Nine impenetrable particles of unequal masses

Point particles of masses 2, 2, 4, 3, 4, 2, 2, 4 and 2 keep that order in a hard box of length 1. H = −Σ(1/mᵢ)∂ᵢ², and ψ vanishes at every contact, so this is a billiard in a 9-simplex. Bound its ground energy E, in units of π².

Bounds are rounded outwards (lower ones down, upper ones up). Percentages come from the printed bounds.

Equal masses m are free fermions with E = 285/m, and adding mass lowers E, so 285/4 ≤ E ≤ 285/2.

Let s₀, …, s₉ be the gaps. Their product φ is positive, and its local energy Hφ/φ, whose minimum is a lower bound (Barta), is 1/(s₀s₁) + 1/(s₁s₂) + 1/(2s₂s₃) + 2/(3s₃s₄) + 1/(2s₄s₅) + 1/(s₅s₆) + 1/(s₆s₇) + 1/(2s₇s₈) + 1/(s₈s₉). Apply AM–GM with the weights (7, 6, 4, 5, 4, 6, 6, 3, 8)/49. The resulting monomial is least at s = (7, 13, 10, 9, 9, 10, 12, 9, 11, 8)/98, so π²E ≥ 8×49³/(7⁷·8⁸·9²⁷·10²⁰·11¹¹·12³³·13¹³·14⁷·15⁵·16¹⁶)^(1/49), or E ≥ 69.85.

Dropping the kinetic energy of every (k + 1)-th particle turns it into a wall that may stand anywhere. A block between walls costs e/length², and by Hölder the blocks together cost at least (Σ∛e)³. Unequal blocks are triangles and tetrahedra, certified by finite elements. Their e and all cube roots are rounded down.

k | frozen particles | blocks' masses and e | cost
1 | 1, 3, 5, 7, 9 | (2) 1/2; (3) 1/3; (2) 1/2; (4) 1/4 | (0.793 + 0.693 + 0.793 + 0.629)³ ≥ 24.59
1 | 2, 4, 6, 8 | (2) 1/2; (4) 1/4; (4) 1/4; (2) 1/2; (2) 1/2 | (0.793 + 0.629 + 0.629 + 0.793 + 0.793)³ ≥ 48.10
2 | 1, 4, 7 | (2, 4) 1.821; (4, 2) 1.821; (4, 2) 1.821 | (1.221 + 1.221 + 1.221)³ ≥ 49.14
2 | 2, 5, 8 | (2) 1/2; (4, 3) 1.450; (2, 2) 5/2; (2) 1/2 | (0.793 + 1.131 + 1.357 + 0.793)³ ≥ 67.61
2 | 3, 6, 9 | (2, 2) 5/2; (3, 4) 1.450; (2, 4) 1.821 | (1.357 + 1.131 + 1.221)³ ≥ 51.02
3 | 1, 5, 9 | (2, 4, 3) 5.043; (2, 2, 4) 5.629 | (1.714 + 1.778)³ ≥ 42.58
3 | 2, 6 | (2) 1/2; (4, 3, 4) 3.835; (2, 4, 2) 5.861 | (0.793 + 1.565 + 1.802)³ ≥ 71.99
3 | 3, 7 | (2, 2) 5/2; (3, 4, 2) 5.043; (4, 2) 1.821 | (1.357 + 1.714 + 1.221)³ ≥ 79.06
3 | 4, 8 | (2, 2, 4) 5.629; (4, 2, 2) 5.629; (2) 1/2 | (1.778 + 1.778 + 0.793)³ ≥ 82.25

Each particle moves in k of its k + 1 rows, so E ≥ 24.59 + 48.10 ≥ 72.69, E ≥ (49.14 + 67.61 + 51.02)/2 ≥ 83.88 and E ≥ (42.58 + 71.99 + 79.06 + 82.25)/3 ≥ 91.96. From above, try Πsᵃ, with a power a for each gap.

gap | adjacent Σ1/m | a | Σ(1/m)/(2a − 1) | mean s
s₀ | 1/2 | 5/4 | 1/3 | 3.5/38 = 0.092
s₁ | 1/2 + 1/2 = 1 | 3/2 | 1/2 | 4/38 = 0.105
s₂ | 1/2 + 1/4 = 3/4 | 3/2 | 3/8 | 4/38 = 0.105
s₃ | 1/4 + 1/3 = 7/12 | 5/4 | 7/18 | 3.5/38 = 0.092
s₄ | 1/3 + 1/4 = 7/12 | 5/4 | 7/18 | 3.5/38 = 0.092
s₅ | 1/4 + 1/2 = 3/4 | 3/2 | 3/8 | 4/38 = 0.105
s₆ | 1/2 + 1/2 = 1 | 3/2 | 1/2 | 4/38 = 0.105
s₇ | 1/2 + 1/4 = 3/4 | 3/2 | 3/8 | 4/38 = 0.105
s₈ | 1/4 + 1/2 = 3/4 | 3/2 | 3/8 | 4/38 = 0.105
s₉ | 1/2 | 5/4 | 1/3 | 3.5/38 = 0.092

With Σ(2a + 1) = 38 and the fourth column's sum, Dirichlet's integral gives π²E ≤ 37×36×(71/18)/4. A polynomial factor improves on it:

degree | terms | E ≤ | excess over 91.96 | time
0 | 1 | 133.1 | 45% | 5 ms
1 | 10 | 132.4 | 44% | 5 ms
2 | 55 | 121.9 | 33% | 8 ms
3 | 220 | 119.7 | 30% | 60 ms

So 91.96 ≤ E ≤ 119.7, where the lower bound is that of k = 3. The last trial state has the mean gaps (0.089, 0.111, 0.103, 0.094, 0.095, 0.103, 0.112, 0.103, 0.102, 0.088).